At which order in the interaction does each density-matrix bound fail? ClAlS, (6e, 6o)

The model geometry is linear, with these bond lengths in Å: Al–S 2.00; Al–Cl 2.07. H is the Coulomb Hamiltonian of 6 electrons in the 6 active orbitals of a ¹A₁ CASSCF/def2-SVP solution, with 20 inner orbitals (12 a₁, 4 b₁, 4 b₂) kept full. The orbitals listed are the canonical Hartree–Fock orbitals of this H. This finite model is defined by its integrals in double precision, and its lower bounds say nothing about the continuum.

Orbitals (C2v labels; main atomic weights):
1 (a₁): σ(Al–S); S 3p 66%, Al 3s 16%
2 (b₁), 3 (b₂): π(Al–S); S 3p 83%, Al 3p 16%
4 (b₁), 5 (b₂): π*(Al–S); Al 3p 51%, S 3p 14%, non-valence 33%
6 (a₁): σ*(Al–S); Al 3s 36%, S 3p 24%, non-valence 32%

The determinant Φ with occupations |222000⟩ lies at −1098.6932 hartree. E is H's lowest singlet eigenvalue, in millihartree (mEh) from there, and −E will be called the correlation energy. Now let F be Φ's Fock operator and H(λ) = F + λ(H − F), with integrals again in double precision. E(λ) is its lowest singlet eigenvalue minus ⟨Φ|H(λ)|Φ⟩. How do the lower bounds on E(λ)/λ² depend on λ?

Energy bounds are rounded outwards (lower ones down, upper ones up). The gaps and percentages that follow come from the printed numbers.

⟨H⟩ is linear in the one- and two-electron density matrices (the moments), so its minimum under conditions that every state obeys is a lower bound, here certified in interval arithmetic. The minimizing moments are called the optimum. With annihilators a, occupations n = a†a and their total N, ⟨B†B⟩ ≥ 0 for any linear combination B of monomials aa (D), a†a† (Q) or a†a (G). For aaa (T1) or a†aa (T2), the three-electron terms cancel in ⟨B†B + BB†⟩ ≥ 0. The moments are spin-invariant, and obey the sum rules ⟨X(N − 6)⟩ = ⟨XS_z⟩ = 0 for X = 1 or a†a.

The orbital energies are −442, −356, −356, 325, 325, 344 mEh. As λ → 0, E/λ² tends to the MP2 energy. In it, moving electrons i,j → a,b gives −c(x² + y² − xy)/Δ, with the repulsion integrals x = (i,a|j,b) and y = (i,b|j,a), the rise Δ in orbital energies, and c = 1, 2 or 4 orderings of the indices. The largest terms are:
1,2 → 4,6: (1,4|2,6) = −1 and (1,6|2,4) = −66, so −4×(1² + 66² − 1×66)/1467 = −11.7
1,3 → 5,6: (1,5|3,6) = 1 and (1,6|3,5) = 66, so −4×(1² + 66² − 1×66)/1467 = −11.7
2,3 → 4,5: (2,4|3,5) = −61 and (2,5|3,4) = −9, so −4×(61² + 9² − 61×9)/1362 = −9.6
1,1 → 6,6: (1,6|1,6) = 98, so −98²/1572 = −6.1
3,3 → 5,5: (3,5|3,5) = 79, so −79²/1362 = −4.6
2,2 → 4,4: (2,4|2,4) = 79, so −79²/1362 = −4.6
1,1 → 4,4: (1,4|1,4) = 58, so −58²/1534 = −2.2
From unrounded integrals, all terms add up to −53.76 (uncertified).

Bounds on E/λ², from above by the numerically exact full-CI state Ψ, with each gap as a share of that correlation energy. Pauli caps each spin orbital at one electron, and – was not solved.
λ | weight of Φ | upper | D+Pauli | DQ | DG | DQG | DQG+T1 | DQG+T1+T2
1/32 | 0.99996 | −53.888 | −3530 (6451%) | −260 (382%) | −60.17 (12%) | −56.84 (5.5%) | −54.109 (0.41%) | –
1/16 | 0.99985 | −54.019 | −1872 (3365%) | −262 (385%) | −60.37 (12%) | −57.01 (5.5%) | −54.242 (0.41%) | –
1/8 | 0.9994 | −54.2891 | −1048 (1830%) | −266 (390%) | −60.78 (12%) | −57.37 (5.7%) | −54.522 (0.43%) | −54.2898 (0.0013%)
1/4 | 0.9976 | −54.8645 | −647 (1079%) | −275 (401%) | −61.67 (12%) | −58.15 (6.0%) | −55.138 (0.50%) | −54.8683 (0.0069%)
1/2 | 0.9898 | −56.1767 | −470 (737%) | −294 (423%) | −63.75 (13%) | −59.93 (6.7%) | −56.635 (0.82%) | −56.2041 (0.049%)
1 | 0.954 | −59.682 | −436 (631%) | −333 (458%) | −69.18 (16%) | −64.67 (8.4%) | −60.948 (2.1%) | −59.884 (0.34%)
2 | 0.675 | −75.29 | −481 (539%) | −451 (499%) | −95.9 (27%) | −89.33 (19%) | −82.91 (10%) | −77.81 (3.3%)
−1/2 | 0.9913 | −52.0338 | −1126 (2064%) | −228.5 (339%) | −57.59 (11%) | −54.68 (5.1%) | −52.490 (0.88%) | −52.0547 (0.040%)
−1 | 0.966 | −50.8241 | −703 (1283%) | −206.9 (307%) | −56.39 (11%) | −53.82 (5.9%) | −51.994 (2.3%) | −50.9646 (0.28%)
seconds at λ = 1 | – | – | 0.04 | 0.05 | 0.07 | 0.1 | 0.2 | 0.5

If a gap in E goes as λᵖ, then doubling λ multiplies the gap in E/λ² by 2ᵖ⁻².
conditions | λ | p
D+Pauli | 1/32 to 1/16 | 2 + log₂(1817.981/3476.112) = 1.1
DQ | 1/32 to 1/16 | 2 + log₂(207.981/206.112) = 2.0
DG | 1/32 to 1/16 | 2 + log₂(6.351/6.282) = 2.0
DQG | 1/32 to 1/16 | 2 + log₂(2.991/2.952) = 2.0
DQG+T1 | 1/32 to 1/16 | 2 + log₂(0.223/0.221) = 2.0
DQG+T1+T2 | 1/4 to 1/2 | 2 + log₂(0.0274/0.0038) = 4.9
To judge by these couplings: D+Pauli fails already at first order; DQ, DG, DQG and DQG+T1 get the second-order (MP2) term wrong; DQG+T1+T2 has an error that falls much faster than λ².

An eigenvalue is the least value of a condition's mean square over B with coefficients of norm 1. These are uncertified, like the moments below (– if above −10⁻⁵).
λ | 1/8 | 1/4 | 1/2 | 1 | 2 | −1/2 | −1
G at the DQ optimum | −0.022 | −0.088 | −0.33 | −0.99 | −2.0 | −0.21 | −0.52
T1 at the DQG optimum | −0.00010 | −0.00042 | −0.0018 | −0.0084 | −0.065 | −0.0010 | −0.0031
T2 at the DQG optimum | −0.00014 | −0.00060 | −0.0026 | −0.012 | −0.11 | −0.0015 | −0.0044

At λ = 1/4, the DQ optimum violates G, for example on orbitals 1 [σ(Al–S)] and 2 [π(Al–S)]. Take B₁ = a†₂↓a₁↓ and B₂ = a†₁↑a₂↑.
rounded mean of | Ψ | DQ
B₁†B₁ = n₁↓(1−n₂↓) = n₁↓ − n₁↓n₂↓ | 0.0006 | 0.0000
B₂†B₂ = (1−n₁↑)n₂↑ = n₂↑ − n₁↑n₂↑ | 0.0009 | 0.0000
B₁†B₂ = a†₁↓a₂↓a†₁↑a₂↑ = a†₁↑a†₁↓a₂↓a₂↑ | 0.0002 | 0.0037
In the last column B₁ has a mean square of about zero, which by Cauchy–Schwarz leaves no room for such a cross term. For B = B₁ − B₂, ⟨B†B⟩ = 0.0000 + 0.0000 − 2×0.0037 = −0.0074, against 0.0011 in Ψ.

At λ = 1/4, the DQG optimum violates T1, for example on orbitals 1 [σ(Al–S)], 2 [π(Al–S)], 4 [π*(Al–S)] and 6 [σ*(Al–S)]. Take B₁ = a₆↑a₄↓a₂↑ and B₂ = a₆↓a₆↑a₁↑ (braces are anticommutators).
rounded mean of | Ψ | DQG
{B₁†, B₁} = n₂↑n₄↓n₆↑ + (1−n₂↑)(1−n₄↓)(1−n₆↑) = 1 − n₂↑ − n₄↓ − n₆↑ + n₂↑n₄↓ + n₂↑n₆↑ + n₄↓n₆↑ | 0.00048 | 0.00041
{B₂†, B₂} = n₁↑n₆↑n₆↓ + (1−n₁↑)(1−n₆↑)(1−n₆↓) | 0.00025 | −0.00004
{B₁†, B₂} = −[n₆↑ + (1−n₆↑)]a†₂↑a†₄↓a₆↓a₁↑ = −a†₂↑a†₄↓a₆↓a₁↑ | −0.00017 | −0.00028
The last column's −0.00004 for B₂ is already impossible, and the cross term makes it worse. For B = B₁ + 2B₂, ⟨B†B + BB†⟩ = 0.00041 − 4×0.00004 − 4×0.00028 = −0.00087, against 0.00080 in Ψ.

At λ = 1/4, the DQG optimum violates T2, for example on orbitals 1 [σ(Al–S)], 2 [π(Al–S)], 4 [π*(Al–S)] and 6 [σ*(Al–S)]. Take B₁ = a†₁↓a₄↑a₁↑ and B₂ = a†₂↓a₆↑a₁↑.
rounded mean of | Ψ | DQG
{B₁†, B₁} = n₁↑(1−n₁↓)n₄↑ + (1−n₁↑)n₁↓(1−n₄↑) = n₁↓ − n₁↑n₁↓ + n₁↑n₄↑ − n₁↓n₄↑ | 0.00052 | 0.00038
{B₂†, B₂} = n₁↑(1−n₂↓)n₆↑ + (1−n₁↑)n₂↓(1−n₆↑) | 0.00023 | −0.00006
{B₁†, B₂} = −[n₁↑ + (1−n₁↑)]a†₂↓a†₄↑a₆↑a₁↓ = −a†₂↓a†₄↑a₆↑a₁↓ | −0.00017 | −0.00028
The last column's −0.00006 for B₂ is already impossible, and the cross term makes it worse. For B = B₁ + 2B₂, ⟨B†B + BB†⟩ = 0.00038 − 4×0.00006 − 4×0.00028 = −0.00098, against 0.00076 in Ψ.

At λ = 2, the DQ optimum violates G, for example on orbitals 1 [σ(Al–S)] and 6 [σ*(Al–S)]. Take B₁ = a†₆↑a₁↓ and B₂ = a†₁↑a₆↓.
rounded mean of | Ψ | DQ
B₁†B₁ = n₁↓(1−n₆↑) = n₁↓ − n₁↓n₆↑ | 0.809 | −0.017
B₂†B₂ = (1−n₁↑)n₆↓ = n₆↓ − n₁↑n₆↓ | 0.066 | −0.017
B₁†B₂ = a†₁↓a₆↑a†₁↑a₆↓ = −a†₁↑a†₁↓a₆↓a₆↑ | 0.196 | 0.983
The last column's −0.017 for B₁ is already impossible, and the cross term makes it worse. For B = B₁ − B₂, ⟨B†B⟩ = −0.017 − 0.017 − 2×0.983 = −2.000, against 0.483 in Ψ.

At λ = −1, the DG optimum violates Q, for example on orbitals 2, 3 [π(Al–S)] and 4, 5 [π*(Al–S)]. Take B₁ = a†₄↑a†₅↑ and B₂ = a†₂↑a†₃↑.
rounded mean of | Ψ | DG
B₁†B₁ = (1−n₄↑)(1−n₅↑) = 1 − n₄↑ − n₅↑ + n₄↑n₅↑ | 0.9792 | 0.9779
B₂†B₂ = (1−n₂↑)(1−n₃↑) = 1 − n₂↑ − n₃↑ + n₂↑n₃↑ | 0.0018 | 0.0004
B₁†B₂ = a₅↑a₄↑a†₂↑a†₃↑ = a†₂↑a†₃↑a₅↑a₄↑ | −0.0402 | −0.0373
In the last column the cross term's size exceeds the Cauchy–Schwarz limit √(0.9779×0.0004) = 0.0198. For B = B₁ + 18B₂, ⟨B†B⟩ = 0.9779 + 324×0.0004 − 36×0.0373 = −0.2353, against 0.1152 in Ψ.

The DQ gap is 29 times the DG gap with repulsion (λ = 1), and 28 times it with attraction (λ = −1).